The 3pπ level of NaF¹⁹⁺ at R = 1 bohr

An electron in ℝ³ has H = −½Δ − 11/r_A − 9/r_B in atomic units, with A and B fixed 1 apart. In ξ = r_A+r_B and η = r_B−r_A, 3pπ has axial angular momentum m = 1, one node in ξ and no node in η. We enclose the 3pπ eigenvalue E.

Bounds are rounded outwards (lower ones down, upper ones up). Gaps and percentages come from the printed numbers, unless stated otherwise.

At R = 0 the level is the 3p state of charge 20, at −200/9. At large R, 3pπ becomes A's n = 3 parabolic state with n₁ = 1, n₂ = 0, at −121/18.

With E = −2p², 2r_Ar_B(H−E) splits into
X = −∂(ξ²−1)∂ + 1/(ξ²−1) + p²(ξ²−1) − 20ξ on ξ > 1 and Y = −∂(1−η²)∂ + 1/(1−η²) + p²(1−η²) − 2η on |η| < 1.
Let α be X's second eigenvalue, and β Y's lowest. Both grow with p, and they cancel at the p of 3pπ. So any p and λ with α ≥ λ ≥ −β prove E ≥ −2p², and the reverse inequalities prove the reverse.

For a lower bound take p = 2.59 and λ = −6.5, and put ν = 20/2p = 1000/259 and x = 5.18(ξ−1). Expand in Laguerre functions, f = √x e^(−x/2) Σ cₖLₖ⁽¹⁾(x), whose squared norms go as the binomials C(k+1,1). X is the diagonal 10.36(k+1) − ν(ν−1) − 20, plus D†D with D = x d/dx + x/2 − 741/259, minus 2.59/(x+10.36). D†D is a sum of squares that link neighbouring k. The last term is −1/4 plus more squares, since f²x/(x+10.36) is the minimum of (f−d)² + xd²/10.36 over a second series d with coefficients dₖ. Dropping the squares that reach k ≥ 3 can only lower X + 6.5. It leaves a diagonal tail ≥ 16.6 and this form, exact in the proof and rounded here:
−14.44c₀² − 8.153c₁² + 18.85c₂² + (2.361c₀ + 2c₁)² + 2(1.361c₁ + 3c₂)² + 0.25(c₀ − d₀)² + 0.5(c₁ − d₁)² + 0.75(c₂ − d₂)² + 0.04826(d₀ − d₁)² + 0.1448(d₁ − d₂)².
Gaussian elimination, here and below on the exact form, gives the pivots 0.298 (d₀), −8.82 (c₀), 0.685 (d₁), 2.18 (c₁), 0.859 (d₂), 6.91 (c₂). Each negative one counts an eigenvalue under λ, and with one negative pivot, α ≥ −6.5.

On series Σ (2l+1)uₗPₗ⁽¹⁾(η) of associated Legendre functions, Y − 6.5 has the form Σ C(l+1,2)[(2l+1)(l²+l−8.5)uₗ² + 2(l+2)(uₗ−uₗ₊₁)² + 6.7081(l+2)(l+3)(uₗ−uₗ₊₂)²/(2l+3)]. Dropping the squares that reach l ≥ 5 leaves a tail ≥ 21.5 and this symmetric 4×4 band matrix:
l | diagonal | to l+1 | to l+2 | pivot
1 | 2.599 | −6 | −16.10 | 2.60
2 | 50.00 | −24 | −57.50 | 36.1
3 | 247.1 | −60 | – | 43.9
4 | 1152 | – | – | 498
With no negative pivot, β ≥ 6.5 and E ≥ −2(2.59)² ≥ −13.42.

For an upper bound keep every square, but set the coefficients with k ≥ 3 or l ≥ 5 to zero, which can only raise α and β. At p = 2.56, λ = −6.7 and ν = 125/32, X + 6.7 gives
−14.66c₀² − 8.845c₁² + 17.45c₂² + (2.406c₀ + 2c₁)² + 2(1.406c₁ + 3c₂)² + 3(0.4063c₂)² + 0.25(c₀ − d₀)² + 0.5(c₁ − d₁)² + 0.75(c₂ − d₂)² + 0.04883(d₀ − d₁)² + 0.1465(d₁ − d₂)² + 0.2930d₂²,
with pivots 0.299 (d₀), −8.83 (c₀), 0.688 (d₁), 1.84 (c₁), 1.15 (d₂), −2.13 (c₂), so α < −6.7. Y − 6.7 gives Σ C(l+1,2)[(2l+1)(l²+l−8.7)uₗ² + 2(l+2)(uₗ−uₗ₊₁)² + 6.5536(l+2)(l+3)(uₗ−uₗ₊₂)²/(2l+3)], which is about −1.1 at (u₁, u₂, u₃, u₄) = (14, 2, 1, 0). So β < 6.7 and E < −13.10.

Keeping N Laguerre and L Legendre terms, and tuning p, gives these bounds on E. The spreads are the distances between the two bounds on α, and on β, at the true p.
N | L | α spread | β spread | lower | upper | gap/(−E) | time
0 | 0 | – | – | −21.8 | none | – | 5 ms
3 | 2 | 0.01 | 5 | −17.4 | −12.9 | 34% | 9 ms
3 | 4 | 0.01 | 0.2 | −13.29 | −13.17 | 0.91% | 7 ms
3 | 6 | 0.01 | 0.0005 | −13.1851 | −13.1786 | 0.049% | 7 ms
4 | 6 | 6×10⁻⁵ | 0.0005 | −13.18140 | −13.18106 | 0.0026% | 10 ms
5 | 8 | 1×10⁻⁶ | 5×10⁻⁷ | −13.1810889 | −13.1810878 | 8.3×10⁻⁶% | 8 ms
The first row, with no squares, solves 8p + 10/p − 100/p² = 20.25. With long cuts but one whole group of squares omitted, the bound is −17.3 without p²(1−η²) (31% too low), −15.4 without D†D (17% too low), −14.14 without 2(1−η) (7.3% too low) and −13.218 without the differences of the dₖ (0.28% too low).

Uncertified, the eigenfunctions of X and Y for 3pπ have ⟨ξ⟩ = 1.809, ⟨ξ²⟩ = 3.740, ⟨η⟩ = 0.353 and ⟨η²⟩ = 0.320. So ⟨1/r_A⟩ = 2(1.809 + 0.353)/(3.740 − 0.320) = 1.26, ⟨1/r_B⟩ = 2(1.809 − 0.353)/(3.740 − 0.320) = 0.851. Their unrounded values give ⟨−½Δ⟩ = 8.39 and, by the virial theorem, dE/dR = 4.8.

Stretching NaF¹⁹⁺ in 3pπ, cuts that reach a gap of 0.01% before rounding give:
R | p | N | L | E
0.5 | 1.4 | 3 | 5 | [−16.594, −16.593]
1 | 2.6 | 4 | 6 | [−13.182, −13.181]
1.5 | 3.6 | 4 | 7 | [−11.413, −11.411]
2.5 | 5.5 | 4 | 9 | [−9.7842, −9.7839]
4 | 8.4 | 4 | 11 | [−8.7497, −8.7493]
8 | 16 | 4 | 15 | [−7.7901, −7.7896]